What an optimal P, Q and G certificate looks like

Example 1: the molecule CH₅B₂NO (SMILES C=BB(N)O), in 6-31G

The molecule CH₅B₂NO (SMILES C=BB(N)O, with its heavy atoms numbered from the left). Its nuclei are fixed at these points, in Å:
C −0.065 −2.472 0
B2 −0.066 −1.085 0
B3 0.021 0.545 0
N −1.119 1.369 0
O 1.211 1.251 0
H6 −0.956 −3.084 0
H7 0.822 −3.09 0
H8 −2.065 1.039 0
H9 −1.039 2.372 0
H10 1.998 0.711 0
We keep 26 electrons in 50 localized RHF/6-31G orbitals, and freeze 10 core electrons. Filled in Hartree–Fock: 1 = σ(C–B2), 2 = πz(C–B2), 3 = σ(C–H6), 4 = σ(C–H7), 5 = σ(B2–B3), 6 = σ(B3–N), 7 = πz(B3–N), 8 = σ(B3–O), 9 = σ(N–H8), 10 = σ(N–H9), 11 = sp(O), 12 = pz(O), 13 = σ(O–H10). Empty: 14 = σ*(C–B2), 15 = πz*(C–B2), 16 = σ*(C–H6), 17 = σ*(C–H7), 18 = p(B2), 19 = σ*(B2–B3), 20 = σ*(B3–N), 21 = πz*(B3–N), 22 = σ*(B3–O), 23 = σ*(N–H8), 24 = σ*(N–H9), 25 = σ*(O–H10). Outer (empty, and beyond the valence shells): 26–29 = s, px, py, pz on C; 30–33 = s, px, py, pz on B2; 34–37 = s, px, py, pz on B3; 38–41 = s, px, py, pz on N; 42–45 = s, px, py, pz on O; 46 = s on H6; 47 = s on H7; 48 = s on H8; 49 = s on H9; 50 = s on H10.

H is the Hamiltonian in these orbitals, defined by its integrals rounded to doubles, and E₀ is its lowest singlet energy, in this finite basis and not the continuum. Energies are in millihartree, measured from the Hartree–Fock energy, rounded to −219.41388 hartree. Hartree–Fock means the solution that our iterations reach, which need not be the lowest. Bounds are proved, rounding errors included, and other numbers are only computed. The bounds are rounded outwards, and the windows between them come from the printed numbers. A solve can stop short of its optimum, usually by under 0.1 millihartree, so two solves of the same program can differ slightly.

A lower bound L comes from a semidefinite program that writes H − L as a sum of squares, plus terms that vanish at this electron number and spin. The P, Q and G conditions supply the squares O†O in which O is a sum of terms a_p a_q (P), of terms a†_p a†_q (Q), or of terms a†_p a_q and a constant (G).

An upper bound comes from a trial state, for which we try two or more choices of orbitals and starting point, suggested by a rough solve of a larger program that also has squares of cubic operators, and keep the most promising. Apart from the bound, we compute the state's second-order perturbation correction, from a random sample of its terms if there are too many to sum.

A selected-CI trial state of about 1 million determinants in localized orbitals gives E₀ ≤ −442.5, and second-order perturbation theory would lower its energy by 18.8. P, Q and G give E₀ ≥ −605.8, so the window between the bounds is 163.3 wide.

Each condition splits into blocks by the spin of O. Singlet P has the terms b(p,q) = (a_p↑ a_q↓ + a_q↑ a_p↓)/√2 and b(p,p) = a_p↑ a_p↓, and singlet Q has their adjoints. Singlet G has e(p,q) = (a†_p↑ a_q↑ + a†_p↓ a_q↓)/√2. For a triplet block we show one spin component, which carries the weight of all three. Every term of G has its Hartree–Fock mean subtracted. A block's weight is the sum of its squared coefficients, its rank counts its orthogonal squares that weigh over 1 millihartree, and its slack is the mean of its squares in the trial state. The slacks add up to the window, apart from rounding. A spin multiplet of squares counts once in the rank, and in full in the weight.
block | rank | weight | slack
singlet P | 642 | 32000 | 16.16
triplet P | 499 | 57000 | 15.77
singlet Q | 37 | 3300 | 10.60
triplet Q | 7 | 330 | 0.61
singlet G | 459 | 61000 | 93.71
triplet G | 272 | 28000 | 26.29

Let Z be a block's Gram matrix, so that its squares sum to Σ Z_AB A†B over its terms A and B. A term's weight is Z_AA. Completing the square on A splits off Z_AA O†O, with O = Σ_B (Z_AB/Z_AA) B. The bound is tight only if O nearly annihilates the ground state. If Hartree–Fock dominates that state, O is built mostly of terms that annihilate Hartree–Fock, and uses the other terms X to cancel what correlation leaves. If X is nearly orthogonal to the rest of those, its best coefficient is about −Σ_B c_B ⟨X†B⟩/⟨X†X⟩, where the c_B are the coefficients of the terms that annihilate Hartree–Fock. Below, means are in the trial state, in thousandths.

Singlet P. Here are some of its heaviest terms.
term | orbitals | weight
b(46,46) | outer s(H6) | 300
b(47,47) | outer s(H7) | 300
b(50,50) | outer s(H10) | 290
b(49,49) | outer s(H9) | 280
b(48,48) | outer s(H8) | 270
b(50,25) | outer s(H10) and σ*(O–H10) | 260
b(47,17) | outer s(H7) and σ*(C–H7) | 240
b(49,24) | outer s(H9) and σ*(N–H9) | 220

Complete the square on b(46,46). The largest term of O that doesn't annihilate Hartree–Fock is X = b(3,3), for σ(C–H6), with ⟨X†X⟩ = 980. The largest that do are these.
term B | orbitals | coefficient | ⟨B†B⟩ | ⟨X†B⟩
b(46,46) | outer s(H6) | 1.00 | 0.64 | −25
b(16,16) | σ*(C–H6) | 0.37 | 6.7 | −79
b(46,16) | outer s(H6) and σ*(C–H6) | 0.34 | 0.056 | −6
b(16,3) | σ*(C–H6) and σ(C–H6) | −0.31 | 4.3 | −3
b(46,3) | outer s(H6) and σ(C–H6) | −0.30 | 0.54 | 2
b(26,3) | outer s(C) and σ(C–H6) | −0.11 | 0.85 | −2
b(27,3) | outer px(C) and σ(C–H6) | 0.11 | 1.3 | 5
b(27,16) | outer px(C) and σ*(C–H6) | −0.09 | 0.081 | −5
These suggest −(−1.00·25 − 0.37·79 − 0.34·6 + 0.31·3 − 0.30·2 + 0.11·2 + 0.11·5 + 0.09·5)/980 = 0.056 for the coefficient of X, and the certificate has 0.079.
With only the terms that annihilate Hartree–Fock, ⟨O†O⟩ would be 3.9. With all its terms it is 0.53.

Complete the square on b(50,50). The largest term of O that doesn't annihilate Hartree–Fock is X = b(13,13), for σ(O–H10), with ⟨X†X⟩ = 982. The largest that do are these.
term B | orbitals | coefficient | ⟨B†B⟩ | ⟨X†B⟩
b(50,50) | outer s(H10) | 1.00 | 0.33 | −17
b(25,25) | σ*(O–H10) | 0.43 | 7.0 | −76
b(50,25) | outer s(H10) and σ*(O–H10) | 0.40 | 0.28 | −15
b(50,13) | outer s(H10) and σ(O–H10) | −0.26 | 0.39 | 3
b(25,13) | σ*(O–H10) and σ(O–H10) | −0.20 | 7.5 | −4
b(50,44) | outer s(H10) and outer py(O) | −0.12 | 0.029 | 1
These suggest −(−1.00·17 − 0.43·76 − 0.40·15 − 0.26·3 + 0.20·4 − 0.12·1)/982 = 0.057 for the coefficient of X, and the certificate has 0.079.
With only the terms that annihilate Hartree–Fock, ⟨O†O⟩ would be 3.9. With all its terms it is 0.63.

Triplet P. Here are some of its heaviest terms.
term | orbitals | weight
a47↑ a4↑ | outer s(H7) and σ(C–H7) | 1000
a49↑ a10↑ | outer s(H9) and σ(N–H9) | 980
a48↑ a9↑ | outer s(H8) and σ(N–H8) | 960
a45↑ a12↑ | outer pz(O) and pz(O) | 920
a50↑ a13↑ | outer s(H10) and σ(O–H10) | 860
a44↑ a11↑ | outer py(O) and sp(O) | 800
a42↑ a11↑ | outer s(O) and sp(O) | 780
a42↑ a12↑ | outer s(O) and pz(O) | 760

Complete the square on a47↑ a4↑. Its largest terms are these.
term B | orbitals | coefficient | ⟨B†B⟩
a47↑ a4↑ | outer s(H7) and σ(C–H7) | 1.00 | 0.059
a17↑ a4↑ | σ*(C–H7) and σ(C–H7) | 0.45 | 1.2
a47↑ a17↑ | outer s(H7) and σ*(C–H7) | −0.09 | 0.011
a47↑ a1↑ | outer s(H7) and σ(C–B2) | −0.07 | 1.1
a47↑ a18↑ | outer s(H7) and p(B2) | −0.07 | 0.0094
With only the terms that annihilate Hartree–Fock, ⟨O†O⟩ would be 0.15. With all its terms it is 0.16.

Complete the square on a42↑ a12↑. The largest term of O that doesn't annihilate Hartree–Fock is X = a12↑ a11↑, for pz(O) and sp(O), with ⟨X†X⟩ = 978. The largest that do are these.
term B | orbitals | coefficient | ⟨B†B⟩ | ⟨X†B⟩
a42↑ a12↑ | outer s(O) and pz(O) | 1.00 | 1.8 | −2
a45↑ a11↑ | outer pz(O) and sp(O) | 0.45 | 5.7 | −3
a45↑ a8↑ | outer pz(O) and σ(B3–O) | 0.38 | 5.8 | 0
a45↑ a13↑ | outer pz(O) and σ(O–H10) | 0.29 | 5.8 | 0
a22↑ a12↑ | σ*(B3–O) and pz(O) | 0.19 | 8.8 | 0
a44↑ a12↑ | outer py(O) and pz(O) | −0.12 | 4.5 | 0
a34↑ a12↑ | outer s(B3) and pz(O) | 0.12 | 1.0 | −1
These suggest −(−1.00·2 − 0.45·3 − 0.12·1)/978 = 0.004 for the coefficient of X, and the certificate has 0.007.
With only the terms that annihilate Hartree–Fock, ⟨O†O⟩ would be 0.78. With all its terms it is 0.77.

Singlet Q. Here are some of its heaviest terms.
term | orbitals | weight
b(11,11)† | sp(O) | 270
b(9,9)† | σ(N–H8) | 240
b(10,10)† | σ(N–H9) | 240
b(4,4)† | σ(C–H7) | 200
b(3,3)† | σ(C–H6) | 200
b(6,6)† | σ(B3–N) | 200
b(13,13)† | σ(O–H10) | 190
b(8,8)† | σ(B3–O) | 190

Complete the square on b(11,11)†. The largest term of O that doesn't annihilate Hartree–Fock is X = b(25,25)†, for σ*(O–H10), with ⟨X†X⟩ = 984. The largest that do are these.
term B | orbitals | coefficient | ⟨B†B⟩ | ⟨X†B⟩
b(11,11)† | sp(O) | 1.00 | 3.5 | −15
b(12,12)† | pz(O) | 0.29 | 5.0 | −11
b(13,13)† | σ(O–H10) | 0.28 | 7.3 | −76
b(8,8)† | σ(B3–O) | 0.26 | 4.0 | −9
b(11,8)† | sp(O) and σ(B3–O) | 0.25 | 1.8 | −3
These suggest −(−1.00·15 − 0.29·11 − 0.28·76 − 0.26·9 − 0.25·3)/984 = 0.043 for the coefficient of X, and the certificate has 0.061.
With only the terms that annihilate Hartree–Fock, ⟨O†O⟩ would be 7.2. With all its terms it is 3.3.

Triplet Q. Here are some of its heaviest terms.
term | orbitals | weight
a†22↑ a†8↑ | σ*(B3–O) and σ(B3–O) | 120
a†25↑ a†13↑ | σ*(O–H10) and σ(O–H10) | 82
a†21↑ a†12↑ | πz*(B3–N) and pz(O) | 23
a†12↑ a†11↑ | pz(O) and sp(O) | 19

Complete the square on a†22↑ a†8↑. The largest term of O that doesn't annihilate Hartree–Fock is X = a†45↑ a†21↑, for outer pz(O) and πz*(B3–N), with ⟨X†X⟩ = 975. The largest that do are these.
term B | orbitals | coefficient | ⟨B†B⟩ | ⟨X†B⟩
a†22↑ a†8↑ | σ*(B3–O) and σ(B3–O) | 1.00 | 3.3 | 0
a†25↑ a†13↑ | σ*(O–H10) and σ(O–H10) | −0.74 | 2.8 | 0
a†21↑ a†12↑ | πz*(B3–N) and pz(O) | 0.43 | 7.6 | −4
a†22↑ a†13↑ | σ*(B3–O) and σ(O–H10) | 0.25 | 12.1 | 0
a†25↑ a†8↑ | σ*(O–H10) and σ(B3–O) | −0.18 | 9.8 | 0
a†45↑ a†12↑ | outer pz(O) and pz(O) | 0.18 | 7.8 | −22
a†44↑ a†8↑ | outer py(O) and σ(B3–O) | −0.16 | 9.9 | 0
These suggest −(−0.43·4 − 0.18·22)/975 = 0.006 for the coefficient of X, and the certificate has 0.012.
With only the terms that annihilate Hartree–Fock, ⟨O†O⟩ would be 4.0. With all its terms it is 4.1.

Singlet G. Here are some of its heaviest terms.
term | orbitals | weight
e(13,25) | σ*(O–H10) → σ(O–H10) | 740
e(12,45) | outer pz(O) → pz(O) | 680
e(8,22) | σ*(B3–O) → σ(B3–O) | 660
e(9,23) | σ*(N–H8) → σ(N–H8) | 650
e(6,20) | σ*(B3–N) → σ(B3–N) | 640
e(10,24) | σ*(N–H9) → σ(N–H9) | 640
e(13,13) | σ(O–H10) | 630
e(1,14) | σ*(C–B2) → σ(C–B2) | 620

Complete the square on e(13,25). The largest term of O that doesn't annihilate Hartree–Fock is X = e(25,13), for σ(O–H10) → σ*(O–H10), with ⟨X†X⟩ = 989. The largest that do are these.
term B | orbitals | coefficient | ⟨B†B⟩ | ⟨X†B⟩
e(13,25) | σ*(O–H10) → σ(O–H10) | 1.00 | 12.9 | −76
e(13,50) | outer s(H10) → σ(O–H10) | 0.32 | 0.70 | −11
e(12,45) | outer pz(O) → pz(O) | −0.30 | 8.9 | 42
e(11,11) | sp(O) | 0.27 | 13.1 | 0
e(13,42) | outer s(O) → σ(O–H10) | −0.27 | 0.31 | 4
These suggest −(−1.00·76 − 0.32·11 − 0.30·42 − 0.27·4)/989 = 0.094 for the coefficient of X, and the certificate has 0.141.
With only the terms that annihilate Hartree–Fock, ⟨O†O⟩ would be 49.3. With all its terms it is 3.3.

Complete the square on e(1,14). The largest term of O that doesn't annihilate Hartree–Fock is X = e(15,2), for πz(C–B2) → πz*(C–B2), with ⟨X†X⟩ = 961. The largest that do are these.
term B | orbitals | coefficient | ⟨B†B⟩ | ⟨X†B⟩
e(1,14) | σ*(C–B2) → σ(C–B2) | 1.00 | 10.2 | −68
e(2,15) | πz*(C–B2) → πz(C–B2) | 0.35 | 36.8 | −150
e(1,30) | outer s(B2) → σ(C–B2) | 0.35 | 0.96 | −3
e(2,29) | outer pz(C) → πz(C–B2) | −0.28 | 4.2 | −2
e(17,17) | σ*(C–H7) | 0.25 | 16.6 | 0
e(16,16) | σ*(C–H6) | 0.25 | 16.6 | 0
e(4,4) | σ(C–H7) | 0.23 | 23.0 | 0
e(3,3) | σ(C–H6) | 0.23 | 23.0 | 0
These suggest −(−1.00·68 − 0.35·150 − 0.35·3 + 0.28·2)/961 = 0.126 for the coefficient of X, and the certificate has 0.173.
With only the terms that annihilate Hartree–Fock, ⟨O†O⟩ would be 48.7. With all its terms it is 4.1.

Triplet G. Here are some of its heaviest terms.
term | orbitals | weight
a†3↓ a46↑ | outer s(H6) → σ(C–H6) | 630
a†4↓ a47↑ | outer s(H7) → σ(C–H7) | 630
a†10↓ a49↑ | outer s(H9) → σ(N–H9) | 600
a†9↓ a48↑ | outer s(H8) → σ(N–H8) | 580
a†13↓ a50↑ | outer s(H10) → σ(O–H10) | 570
a†13↓ a25↑ | σ*(O–H10) → σ(O–H10) | 350
a†4↓ a17↑ | σ*(C–H7) → σ(C–H7) | 340
a†9↓ a23↑ | σ*(N–H8) → σ(N–H8) | 300

Complete the square on a†3↓ a46↑. The largest term of O that doesn't annihilate Hartree–Fock is X = a†16↓ a3↑, for σ(C–H6) → σ*(C–H6), with ⟨X†X⟩ = 983. The largest that do are these.
term B | orbitals | coefficient | ⟨B†B⟩ | ⟨X†B⟩
a†3↓ a46↑ | outer s(H6) → σ(C–H6) | 1.00 | 0.88 | 5
a†3↓ a16↑ | σ*(C–H6) → σ(C–H6) | 0.45 | 7.2 | 79
a†3↓ a27↑ | outer px(C) → σ(C–H6) | −0.18 | 0.29 | 3
a†3↓ a26↑ | outer s(C) → σ(C–H6) | 0.15 | 0.20 | −2
a†3↓ a32↑ | outer py(B2) → σ(C–H6) | 0.13 | 0.048 | −2
a†3↓ a35↑ | outer px(B3) → σ(C–H6) | −0.10 | 0.010 | 0
These suggest −(1.00·5 + 0.45·79 − 0.18·3 − 0.15·2 − 0.13·2)/983 = −0.040 for the coefficient of X, and the certificate has −0.047.
With only the terms that annihilate Hartree–Fock, ⟨O†O⟩ would be 2.8. With all its terms it is 0.30.

Complete the square on a†9↓ a23↑. The largest term of O that doesn't annihilate Hartree–Fock is X = a†23↓ a9↑, for σ(N–H8) → σ*(N–H8), with ⟨X†X⟩ = 984. The largest that do are these.
term B | orbitals | coefficient | ⟨B†B⟩ | ⟨X†B⟩
a†9↓ a23↑ | σ*(N–H8) → σ(N–H8) | 1.00 | 6.7 | 77
a†9↓ a48↑ | outer s(H8) → σ(N–H8) | 0.75 | 0.62 | 8
a†10↓ a24↑ | σ*(N–H9) → σ(N–H9) | 0.33 | 6.7 | 10
a†7↓ a41↑ | outer pz(N) → πz(B3–N) | −0.29 | 2.4 | −8
a†6↓ a20↑ | σ*(B3–N) → σ(B3–N) | −0.29 | 3.5 | −7
These suggest −(1.00·77 + 0.75·8 + 0.33·10 + 0.29·8 + 0.29·7)/984 = −0.092 for the coefficient of X, and the certificate has −0.116.
With only the terms that annihilate Hartree–Fock, ⟨O†O⟩ would be 14.2. With all its terms it is 2.2.

Example 2: alanine with its O6–H13 bond stretched to 2.10 Å, in the valence orbitals of 6-31G

The definitions and methods carry over from above, with every symbol now referring to this example.

Alanine (C₃H₇NO₂, SMILES CC(N)C(=O)O, with its heavy atoms numbered from the left), with its O6–H13 bond stretched from 0.97 to 2.10 Å. Its nuclei are fixed at these points, in Å:
C1 −0.455 −1.286 −1.205
C2 0.42 −0.141 −0.687
N 0.292 1.009 −1.558
C4 0.021 0.165 0.753
O5 −0.557 1.16 1.104
O6 0.381 −0.803 1.602
H7 −1.505 −1.004 −1.163
H8 −0.301 −2.179 −0.605
H9 −0.192 −1.492 −2.238
H10 1.468 −0.461 −0.686
H11 −0.667 1.345 −1.536
H12 0.878 1.769 −1.23
H13 −0.231 −0.333 3.556
We keep 36 electrons in 31 localized RHF/6-31G valence orbitals, freeze 12 core electrons and leave out everything beyond the span of the intrinsic atomic orbitals (built on a minimal ANO-RCC basis). Filled in Hartree–Fock: 1 = σ(C1–C2), 2 = σ(C1–H7), 3 = σ(C1–H8), 4 = σ(C1–H9), 5 = σ(C2–N), 6 = σ(C2–C4), 7 = σ(C2–H10), 8 = sp(N), 9 = σ(N–H11), 10 = σ(N–H12), 11 = σ(C4–O5), 12 = π(C4–O5), 13 = σ(C4–O6), 14 = sp(O5), 15 = p(O5), 16 = sp(O6), 17 = p(O6), 18 = σ(O6–H13). Empty: 19 = σ*(C1–C2), 20 = σ*(C1–H7), 21 = σ*(C1–H8), 22 = σ*(C1–H9), 23 = σ*(C2–N), 24 = σ*(C2–C4), 25 = σ*(C2–H10), 26 = σ*(N–H11), 27 = σ*(N–H12), 28 = σ*(C4–O5), 29 = π*(C4–O5), 30 = σ*(C4–O6), 31 = σ*(O6–H13).

Energies are in millihartree, measured from the Hartree–Fock energy, rounded to −321.48724 hartree.

A selected-CI trial state of about 1 million determinants in localized orbitals gives E₀ ≤ −424.7, and second-order perturbation theory would lower its energy by 6.9. P, Q and G give E₀ ≥ −580.9, so the window between the bounds is 156.2 wide.

block | rank | weight | slack
singlet P | 47 | 2100 | 7.01
triplet P | 17 | 3900 | 7.26
singlet Q | 122 | 8300 | 15.43
triplet Q | 63 | 6200 | 6.20
singlet G | 209 | 33000 | 94.27
triplet G | 115 | 11000 | 25.84

Singlet P. Here are some of its heaviest terms.
term | orbitals | weight
b(28,28) | σ*(C4–O5) | 130
b(27,27) | σ*(N–H12) | 120
b(20,20) | σ*(C1–H7) | 110
b(31,31) | σ*(O6–H13) | 110
b(22,22) | σ*(C1–H9) | 110
b(30,30) | σ*(C4–O6) | 100
b(25,25) | σ*(C2–H10) | 87
b(24,24) | σ*(C2–C4) | 79

Complete the square on b(28,28). The largest term of O that doesn't annihilate Hartree–Fock is X = b(11,11), for σ(C4–O5), with ⟨X†X⟩ = 983. The largest that do are these.
term B | orbitals | coefficient | ⟨B†B⟩ | ⟨X†B⟩
b(28,28) | σ*(C4–O5) | 1.00 | 3.9 | −52
b(29,29) | π*(C4–O5) | 0.42 | 19.7 | −8
b(30,30) | σ*(C4–O6) | 0.34 | 6.6 | −5
b(24,24) | σ*(C2–C4) | 0.30 | 6.2 | −3
b(30,24) | σ*(C4–O6) and σ*(C2–C4) | 0.22 | 1.2 | −4
b(24,6) | σ*(C2–C4) and σ(C2–C4) | −0.12 | 8.8 | 0
b(30,28) | σ*(C4–O6) and σ*(C4–O5) | 0.07 | 1.5 | −5
b(30,13) | σ*(C4–O6) and σ(C4–O6) | 0.07 | 14.9 | 0
These suggest −(−1.00·52 − 0.42·8 − 0.34·5 − 0.30·3 − 0.22·4 − 0.07·5)/983 = 0.060 for the coefficient of X, and the certificate has 0.087.
With only the terms that annihilate Hartree–Fock, ⟨O†O⟩ would be 13.6. With all its terms it is 5.8.

Complete the square on b(20,20). The largest term of O that doesn't annihilate Hartree–Fock is X = b(2,2), for σ(C1–H7), with ⟨X†X⟩ = 987. The largest that do are these.
term B | orbitals | coefficient | ⟨B†B⟩ | ⟨X†B⟩
b(20,20) | σ*(C1–H7) | 1.00 | 8.5 | −89
b(22,22) | σ*(C1–H9) | 0.41 | 8.5 | −7
b(21,21) | σ*(C1–H8) | 0.41 | 8.5 | −7
b(19,19) | σ*(C1–C2) | 0.32 | 7.6 | −8
b(22,20) | σ*(C1–H9) and σ*(C1–H7) | −0.10 | 1.1 | −1
b(22,4) | σ*(C1–H9) and σ(C1–H9) | 0.10 | 2.7 | 0
b(21,20) | σ*(C1–H8) and σ*(C1–H7) | −0.10 | 1.1 | −2
These suggest −(−1.00·89 − 0.41·7 − 0.41·7 − 0.32·8 + 0.10·1 + 0.10·2)/987 = 0.098 for the coefficient of X, and the certificate has 0.121.
With only the terms that annihilate Hartree–Fock, ⟨O†O⟩ would be 16.7. With all its terms it is 2.3.

Triplet P. Here are some of its heaviest terms.
term | orbitals | weight
a22↑ a4↑ | σ*(C1–H9) and σ(C1–H9) | 560
a20↑ a2↑ | σ*(C1–H7) and σ(C1–H7) | 560
a25↑ a7↑ | σ*(C2–H10) and σ(C2–H10) | 520
a19↑ a1↑ | σ*(C1–C2) and σ(C1–C2) | 430
a24↑ a6↑ | σ*(C2–C4) and σ(C2–C4) | 330
a23↑ a5↑ | σ*(C2–N) and σ(C2–N) | 210
a27↑ a10↑ | σ*(N–H12) and σ(N–H12) | 130
a26↑ a9↑ | σ*(N–H11) and σ(N–H11) | 130

Complete the square on a22↑ a4↑. The largest term of O that doesn't annihilate Hartree–Fock is X = a6↑ a4↑, for σ(C2–C4) and σ(C1–H9), with ⟨X†X⟩ = 970. The largest that do are these.
term B | orbitals | coefficient | ⟨B†B⟩ | ⟨X†B⟩
a22↑ a4↑ | σ*(C1–H9) and σ(C1–H9) | 1.00 | 1.1 | 0
a20↑ a2↑ | σ*(C1–H7) and σ(C1–H7) | 0.33 | 1.1 | 0
a21↑ a3↑ | σ*(C1–H8) and σ(C1–H8) | 0.33 | 1.1 | 0
a19↑ a1↑ | σ*(C1–C2) and σ(C1–C2) | 0.29 | 2.5 | 0
a22↑ a3↑ | σ*(C1–H9) and σ(C1–H8) | −0.06 | 10.1 | 0
a22↑ a2↑ | σ*(C1–H9) and σ(C1–H7) | −0.06 | 10.1 | 0
a22↑ a1↑ | σ*(C1–H9) and σ(C1–C2) | −0.06 | 10.1 | 0
a24↑ a4↑ | σ*(C2–C4) and σ(C1–H9) | 0.05 | 13.2 | 1
These suggest −(0.05·1)/970 = 0.000 for the coefficient of X, and the certificate has 0.005.
With only the terms that annihilate Hartree–Fock, ⟨O†O⟩ would be 0.96. With all its terms it is 1.1.

Complete the square on a26↑ a9↑. The largest term of O that doesn't annihilate Hartree–Fock is X = a15↑ a9↑, for p(O5) and σ(N–H11), with ⟨X†X⟩ = 983. The largest that do are these.
term B | orbitals | coefficient | ⟨B†B⟩ | ⟨X†B⟩
a26↑ a9↑ | σ*(N–H11) and σ(N–H11) | 1.00 | 1.4 | 1
a23↑ a5↑ | σ*(C2–N) and σ(C2–N) | −0.69 | 2.7 | 0
a27↑ a10↑ | σ*(N–H12) and σ(N–H12) | 0.66 | 1.3 | 0
a26↑ a8↑ | σ*(N–H11) and sp(N) | −0.19 | 10.7 | 0
a26↑ a10↑ | σ*(N–H11) and σ(N–H12) | −0.15 | 10.7 | 0
a26↑ a5↑ | σ*(N–H11) and σ(C2–N) | −0.14 | 10.7 | 0
These suggest −(1.00·1)/983 = −0.001 for the coefficient of X, and the certificate has −0.010.
With only the terms that annihilate Hartree–Fock, ⟨O†O⟩ would be 2.8. With all its terms it is 3.1.

Singlet Q. Here are some of its heaviest terms.
term | orbitals | weight
b(16,16)† | sp(O6) | 530
b(14,14)† | sp(O5) | 480
b(15,14)† | p(O5) and sp(O5) | 320
b(17,16)† | p(O6) and sp(O6) | 290
b(8,8)† | sp(N) | 260
b(14,12)† | sp(O5) and π(C4–O5) | 240
b(11,11)† | σ(C4–O5) | 220
b(15,15)† | p(O5) | 210

Complete the square on b(16,16)†. The largest term of O that doesn't annihilate Hartree–Fock is X = b(31,31)†, for σ*(O6–H13), with ⟨X†X⟩ = 774. The largest that do are these.
term B | orbitals | coefficient | ⟨B†B⟩ | ⟨X†B⟩
b(16,16)† | sp(O6) | 1.00 | 0.75 | −14
b(17,17)† | p(O6) | 0.20 | 1.6 | −6
b(16,13)† | sp(O6) and σ(C4–O6) | 0.18 | 1.0 | −16
b(31,18)† | σ*(O6–H13) and σ(O6–H13) | 0.14 | 41.5 | 165
b(18,18)† | σ(O6–H13) | 0.13 | 129.9 | −315
b(13,13)† | σ(C4–O6) | 0.11 | 5.4 | −18
These suggest −(−1.00·14 − 0.20·6 − 0.18·16 + 0.14·165 − 0.13·315 − 0.11·18)/774 = 0.049 for the coefficient of X, and the certificate has 0.068.
With only the terms that annihilate Hartree–Fock, ⟨O†O⟩ would be 3.0. With all its terms it is 1.3.

Triplet Q. Here are some of its heaviest terms.
term | orbitals | weight
a†28↑ a†11↑ | σ*(C4–O5) and σ(C4–O5) | 800
a†30↑ a†13↑ | σ*(C4–O6) and σ(C4–O6) | 460
a†15↑ a†14↑ | p(O5) and sp(O5) | 320
a†17↑ a†16↑ | p(O6) and sp(O6) | 280
a†18↑ a†16↑ | σ(O6–H13) and sp(O6) | 240
a†31↑ a†16↑ | σ*(O6–H13) and sp(O6) | 220
a†27↑ a†10↑ | σ*(N–H12) and σ(N–H12) | 210
a†26↑ a†9↑ | σ*(N–H11) and σ(N–H11) | 210

Complete the square on a†28↑ a†11↑. Its largest terms are these.
term B | orbitals | coefficient | ⟨B†B⟩
a†28↑ a†11↑ | σ*(C4–O5) and σ(C4–O5) | 1.00 | 2.5
a†28↑ a†14↑ | σ*(C4–O5) and sp(O5) | 0.49 | 1.7
a†29↑ a†12↑ | π*(C4–O5) and π(C4–O5) | 0.23 | 1.6
a†30↑ a†15↑ | σ*(C4–O6) and p(O5) | 0.12 | 2.8
a†30↑ a†13↑ | σ*(C4–O6) and σ(C4–O6) | 0.12 | 8.1
a†29↑ a†17↑ | π*(C4–O5) and p(O6) | 0.11 | 0.65
With only the terms that annihilate Hartree–Fock, ⟨O†O⟩ would be 0.67. With all its terms it is 0.67.

Singlet G. Here are some of its heaviest terms.
term | orbitals | weight
e(11,28) | σ*(C4–O5) → σ(C4–O5) | 1000
e(10,27) | σ*(N–H12) → σ(N–H12) | 790
e(9,26) | σ*(N–H11) → σ(N–H11) | 780
e(13,30) | σ*(C4–O6) → σ(C4–O6) | 770
e(5,23) | σ*(C2–N) → σ(C2–N) | 720
e(2,20) | σ*(C1–H7) → σ(C1–H7) | 700
e(3,21) | σ*(C1–H8) → σ(C1–H8) | 690
e(4,22) | σ*(C1–H9) → σ(C1–H9) | 680

Complete the square on e(11,28). The largest term of O that doesn't annihilate Hartree–Fock is X = e(29,12), for π(C4–O5) → π*(C4–O5), with ⟨X†X⟩ = 970. The largest that do are these.
term B | orbitals | coefficient | ⟨B†B⟩ | ⟨X†B⟩
e(11,28) | σ*(C4–O5) → σ(C4–O5) | 1.00 | 12.0 | −78
e(12,29) | π*(C4–O5) → π(C4–O5) | 0.27 | 36.6 | −122
e(14,14) | sp(O5) | −0.26 | 3.7 | 1
e(15,15) | p(O5) | −0.25 | 7.4 | 3
e(28,28) | σ*(C4–O5) | −0.22 | 15.0 | −1
e(12,12) | π(C4–O5) | −0.17 | 45.9 | −32
e(15,30) | σ*(C4–O6) → p(O5) | 0.15 | 7.2 | −51
These suggest −(−1.00·78 − 0.27·122 − 0.26·1 − 0.25·3 + 0.22·1 + 0.17·32 − 0.15·51)/970 = 0.117 for the coefficient of X, and the certificate has 0.147.
With only the terms that annihilate Hartree–Fock, ⟨O†O⟩ would be 29.9. With all its terms it is 2.7.

Complete the square on e(3,21). The largest term of O that doesn't annihilate Hartree–Fock is X = e(21,3), for σ(C1–H8) → σ*(C1–H8), with ⟨X†X⟩ = 989. The largest that do are these.
term B | orbitals | coefficient | ⟨B†B⟩ | ⟨X†B⟩
e(3,21) | σ*(C1–H8) → σ(C1–H8) | 1.00 | 10.3 | −89
e(20,20) | σ*(C1–H7) | 0.19 | 19.1 | 0
e(22,22) | σ*(C1–H9) | 0.18 | 19.0 | 0
e(4,4) | σ(C1–H9) | 0.18 | 19.0 | 0
e(19,19) | σ*(C1–C2) | 0.18 | 20.1 | 0
e(2,2) | σ(C1–H7) | 0.17 | 19.0 | 0
e(4,22) | σ*(C1–H9) → σ(C1–H9) | 0.17 | 10.3 | −23
These suggest −(−1.00·89 − 0.17·23)/989 = 0.094 for the coefficient of X, and the certificate has 0.127.
With only the terms that annihilate Hartree–Fock, ⟨O†O⟩ would be 18.1. With all its terms it is 1.8.

Triplet G. Here are some of its heaviest terms.
term | orbitals | weight
a†11↓ a28↑ | σ*(C4–O5) → σ(C4–O5) | 510
a†13↓ a30↑ | σ*(C4–O6) → σ(C4–O6) | 450
a†9↓ a26↑ | σ*(N–H11) → σ(N–H11) | 350
a†10↓ a27↑ | σ*(N–H12) → σ(N–H12) | 350
a†4↓ a22↑ | σ*(C1–H9) → σ(C1–H9) | 290
a†3↓ a21↑ | σ*(C1–H8) → σ(C1–H8) | 290
a†5↓ a23↑ | σ*(C2–N) → σ(C2–N) | 280
a†7↓ a25↑ | σ*(C2–H10) → σ(C2–H10) | 270

Complete the square on a†11↓ a28↑. The largest term of O that doesn't annihilate Hartree–Fock is X = a†28↓ a11↑, for σ(C4–O5) → σ*(C4–O5), with ⟨X†X⟩ = 982. The largest that do are these.
term B | orbitals | coefficient | ⟨B†B⟩ | ⟨X†B⟩
a†11↓ a28↑ | σ*(C4–O5) → σ(C4–O5) | 1.00 | 3.5 | 52
a†14↓ a28↑ | σ*(C4–O5) → sp(O5) | 0.28 | 0.44 | −11
a†28↓ a28↑ | σ*(C4–O5) | −0.23 | 7.3 | −8
a†12↓ a29↑ | π*(C4–O5) → π(C4–O5) | 0.15 | 17.8 | 18
a†14↓ a11↑ | σ(C4–O5) → sp(O5) | 0.13 | 2.8 | 0
These suggest −(1.00·52 − 0.28·11 + 0.23·8 + 0.15·18)/982 = −0.054 for the coefficient of X, and the certificate has −0.078.
With only the terms that annihilate Hartree–Fock, ⟨O†O⟩ would be 5.6. With all its terms it is 1.7.

Complete the square on a†10↓ a27↑. The largest term of O that doesn't annihilate Hartree–Fock is X = a†27↓ a10↑, for σ(N–H12) → σ*(N–H12), with ⟨X†X⟩ = 986. The largest that do are these.
term B | orbitals | coefficient | ⟨B†B⟩ | ⟨X†B⟩
a†10↓ a27↑ | σ*(N–H12) → σ(N–H12) | 1.00 | 8.5 | 88
a†9↓ a26↑ | σ*(N–H11) → σ(N–H11) | 0.38 | 8.5 | 11
a†27↓ a27↑ | σ*(N–H12) | 0.34 | 2.4 | −1
a†5↓ a23↑ | σ*(C2–N) → σ(C2–N) | −0.31 | 7.7 | −10
a†10↓ a10↑ | σ(N–H12) | 0.18 | 2.7 | 0
a†10↓ a23↑ | σ*(C2–N) → σ(N–H12) | −0.08 | 0.89 | −2
a†9↓ a8↑ | sp(N) → σ(N–H11) | 0.07 | 10.5 | 0
These suggest −(1.00·88 + 0.38·11 − 0.34·1 + 0.31·10 + 0.08·2)/986 = −0.096 for the coefficient of X, and the certificate has −0.115.
With only the terms that annihilate Hartree–Fock, ⟨O†O⟩ would be 13.8. With all its terms it is 1.5.